A moment hierarchy for spins 3/2 on a 13-site fragment of the honeycomb lattice

All 13 sites have spin s = 3/2. H = Σ J Sᵢ·Sⱼ over 12 bonds:
J = 1 on 1–2, 1–3, 3–4, 4–7, 5–8, 6–7, 6–9, 7–10, 8–9, 10–11, 11–12, 12–13
It has 6.7×10⁷ states and 6 site symmetries. Enclose its ground-state energy E₀.

Bounds are rounded outwards (lower ones down, upper ones up). Gaps and percentages come from the printed bounds.

Luttinger–Tisza. As a matrix, J + diag(μ) ⪰ 0 for μ = 2 on {1,3,4,6,8…12}, 1 on {2,5,13} and 3 on {7}. Then H + ½Σ μSᵢ² is a sum of squares, and E₀ ≥ −½Σ μ s(s+1) = −½(9×2×3.75 + 3×1×3.75 + 3×3.75) ≥ −45.000. With s² instead, unentangled states have ⟨H⟩ ≥ −27.000.

Or split H into solvable pieces and their symmetry images, and add up the minima. S(A) sums the spins on the sites A:
  S₁·S(2,3) ≥ −(3/2)×(3 + 1) = −6; likewise S₈·S(5,9) and S₁₂·S(11,13)
  S₄·S(3,7) ≥ −(3/2)×(3 + 1) = −6; likewise S₆·S(7,9) and S₁₀·S(7,11)
So E₀ ≥ −3×6 − 3×6 = −36. Luttinger–Tisza's optimum would make S₁·S(2,3) ≈ −7.5, below its minimum.

Matrix-product states of spin 3/2 keeping 10, 30 and 100 multiplets (2 s) certify E₀ ≤ −34.097, −34.118 and −34.119. From below, minimize ⟨H⟩ over moments that obey ⟨O†O⟩ ≥ 0 for O in a growing span of operators, and two commutator conditions that any ground state meets. Quadratics are Sᵢ·Sⱼ, Sᵢ×Sⱼ and the symmetric traceless tensors SᵢᵃSⱼᵇ (also with i = j). Gaps are relative to the best trial energy, −34.119:
  the identity and the 13 spins, which is Luttinger–Tisza with the best μ (20 moments, <0.1 s): E₀ ≥ −45.000, gap 32%
  + quadratics on the 12 bonds (108 moments, <0.1 s): E₀ ≥ −34.851, gap 2.1%
  + quadratics on 24 pairs within distance 2 (218 moments, 0.1 s): E₀ ≥ −34.535, gap 1.2%
  + quadratics on all 78 pairs (602 moments, 0.8 s): E₀ ≥ −34.352, gap 0.68%
  + ⟨[H, Sᵢ·Sⱼ×Sₖ]⟩ = 0 (602 moments, 0.7 s): E₀ ≥ −34.322, gap 0.59%
  + ⟨[O†, [H, O]]⟩ ≥ 0 (602 moments, 2 s): E₀ ≥ −34.284, gap 0.48%
  + Sᵢ(Sⱼ·Sₖ) and Sᵢ·Sⱼ×Sₖ on connected sites (918 moments, 3 s): E₀ ≥ −34.171, gap 0.15%
So −2.6286 ≤ E₀/13 ≤ −2.6245. Entanglement gains at least −27 + 34.119 = 7.119, and the enclosure's width, 0.052, is 0.73% of that.

The quadratics gain 10.648 in reaching −34.352. That bound falls to −34.975 (6% of the gain lost) without Sᵢ·Sⱼ, falls to −39.905 (52% of the gain lost) without Sᵢ×Sⱼ and falls to −34.363 (under 1% of the gain lost) without the tensors.

Uncertified mean ⟨Sᵢ·Sⱼ⟩ in the last relaxation (trial state in brackets), for 36 of the 78 pairs:
  distance 1: −3.18 (−3.18) on 3 pairs like 1–2, −2.68 (−2.68) on 3 pairs like 1–3, −2.95 (−2.94) on 3 pairs like 3–4, −2.58 (−2.58) on 3 pairs like 4–7
  distance 2: 1.89 (1.89) on 3 pairs like 1–4, 2.08 (2.09) on 3 pairs like 2–3, 1.85 (1.85) on 3 pairs like 3–7
  distance 3: −1.47 (−1.48) on 3 pairs like 1–7
  distance 4: 1.32 (1.33) on 6 pairs like 1–6
  distance 5: −1.18 (−1.20) on 6 pairs like 1–9
The pieces' gap of 5.5% arises as the trial state's unrounded correlations give S₁·S(2,3) ≈ −5.86 against −6 and S₄·S(3,7) ≈ −5.51 against −6.

With ⟨H⟩ at most the trial energy, quadratics and commutators certify that in any ground state ⟨Sᵢ·Sⱼ⟩, averaged over the 3 pairs like 4–7, is in [−2.64, −2.48], below the unentangled limit −2.25. Likewise 1.9 ≤ S(S+1) ≤ 5.6, so the total spin is 3/2. As no loop is frustrated, Lieb–Mattis agrees.